Anharmonic zero-point energy of IBO

In dimensionless normal coordinates q ∈ ℝ⁴, without rotational and Coriolis terms, model IBO by H = Σωᵢ(pᵢ² + qᵢ²)/2 + V₃ + V₄ + 1.5Σqᵢ⁶, with pᵢ = −i∂ᵢ. In cm⁻¹, ω₁ = 1967 (B–O stretch), ω₂ = 456 (B–I stretch), ω₃ = 349 (bend) and ω₄ = 349 (bend), and

V₃ = −96q₁³ − 50q₁²q₂ + 22q₁q₂² + 190(q₁q₃² + q₁q₄²) − 16q₂³ + 30(q₂q₃² + q₂q₄²),
V₄ = 6.9q₁⁴ + 2.2q₁²q₂² − 43(q₁²q₃² + q₁²q₄²) + 0.73q₂⁴ − 2.1(q₂²q₃² + q₂²q₄²) + 10(q₃⁴ + q₄⁴) + 20q₃²q₄².

These are the leading terms, rounded, of a fit to B3LYP/def2-TZVPP gradients, and the sextic wall is added by hand. Bound the lowest eigenvalue E. All claims are about this model, not about experiment.

Bounds, including any figure marked "at least", are rounded outwards (lower ones down, upper ones up), and the threshold for t is rounded up. Widths and percentages come from the printed numbers.

The wall is needed. Without it, the potential along q = t(−1, 0, 1, 0) is 1158t² − 94t³ − 26.1t⁴, negative beyond t = 5.10, so a wave packet moved out there has arbitrarily low energy.

The harmonic ground state has energy 1560.5, plus ¾(6.9 + 0.73 + 20) + ¼(2.2 − 86 − 4.2 + 20) = 3.7225 from V₄ and 11.25 from the wall. So E ≤ 1575.4725. At second order, V₃'s mean slopes lower this by 57²/3934 + 19²/912 = 1.22, and its three-quantum states by 8.66 (3.39 from q₁q₃²). The result, 1565.59, is no bound.

For polynomials Wᵢ(q), ‖(∂ᵢ + Wᵢ)ψ‖² ≥ 0 says that pᵢ² ≥ ∂ᵢWᵢ − Wᵢ². So E ≥ L if the potential plus Σωᵢ(∂ᵢWᵢ − Wᵢ²)/2 − L is a sum of squares. A semidefinite program finds W and Gram matrices of sizes 16, 8, 8 and 3, which are then made exact and checked. The slack is the distance from L to the best upper bound, 1564.52, relative to the 11.0 by which the harmonic state lies above that.

terms in Wᵢ | coefficients | L | slack | time
linear | 8 | 1015.7 | 4990% | 200 ms
linear, and qᵢ², qᵢ³ | 14 | 1276.5 | 2620% | 100 ms
any quadratic (without qᵢ³) | 22 | 1466.9 | 887% | 100 ms
cubic in qᵢ and one other mode | 42 | 1559.6 | 45% | 100 ms
any cubic | 48 | 1559.7 | 44% | 200 ms

Ritz's method gives E ≤ 1572.90 with up to 2 quanta (15 states), 1564.71 with up to 4 quanta (70 states), 1564.56 with up to 6 quanta (210 states) and 1564.52 with up to 14 quanta (3060 states).

The last certificate's largest terms are

W₁ ≈ 0.997q₁ + 0.069q₃² + 0.069q₄² − 0.048q₁² − 0.024q₁q₂
W₂ ≈ 1.012q₂ − 0.049 − 0.034q₂² + 0.029q₃² + 0.029q₄²
W₃ ≈ 1.001q₃ + 0.16q₁q₃ + 0.046q₂q₃ − 0.038q₁²q₃ + 0.026q₃³
W₄ ≈ 1.001q₄ + 0.16q₁q₄ + 0.046q₂q₄ − 0.038q₁²q₄ + 0.026q₄³

To first order, 190q₁q₃² calls for 2·190/2665 = 0.14 as the coefficient of q₁q₃ in W₃; the optimum has 0.16. The dual program is a relaxation: it minimizes the energy over moments of q that obey just these inequalities. The next table gives the fall in L when one Wᵢ alone is kept linear, and uncertified moments for linear W / cubic W / the best Ritz state.

mode | loss | ⟨q⟩ | ⟨q²⟩ | ⟨q⁴⟩
1 (1967) | 250 | −0.173 / −0.030 / −0.029 | 0.817 / 0.513 / 0.508 | 6.73 / 0.80 / 0.77
2 (456) | 7.5 | −0.012 / 0.041 / 0.039 | 0.514 / 0.495 / 0.489 | 1.91 / 0.74 / 0.71
3 (349) | 3.0 | 0 | 0.925 / 0.496 / 0.487 | 8.85 / 0.76 / 0.70
4 (349) | 3.0 | 0 | 0.925 / 0.496 / 0.487 | 8.85 / 0.76 / 0.70

Of the first row's slack, the second row (one-mode terms) removes 48%, and the fourth (those and pairs of modes) 99.10%. For this model of IBO, 1559.7 ≤ E ≤ 1564.52, a width of 0.31% of E. The harmonic value 1560.5 is not excluded, and the second-order one is too high by at least 1.0. With the wall raised from 1.5, the same methods give [1572, 1584] (width 12) at 4.5 and [1609, 1633] (width 24) at 15.

Gaps and ratios use the printed bounds unless stated. Intermediate decimals and uncertified values are each rounded from full precision. The final lower bound is the row 'any cubic', and needs its whole certificate, not just the terms printed.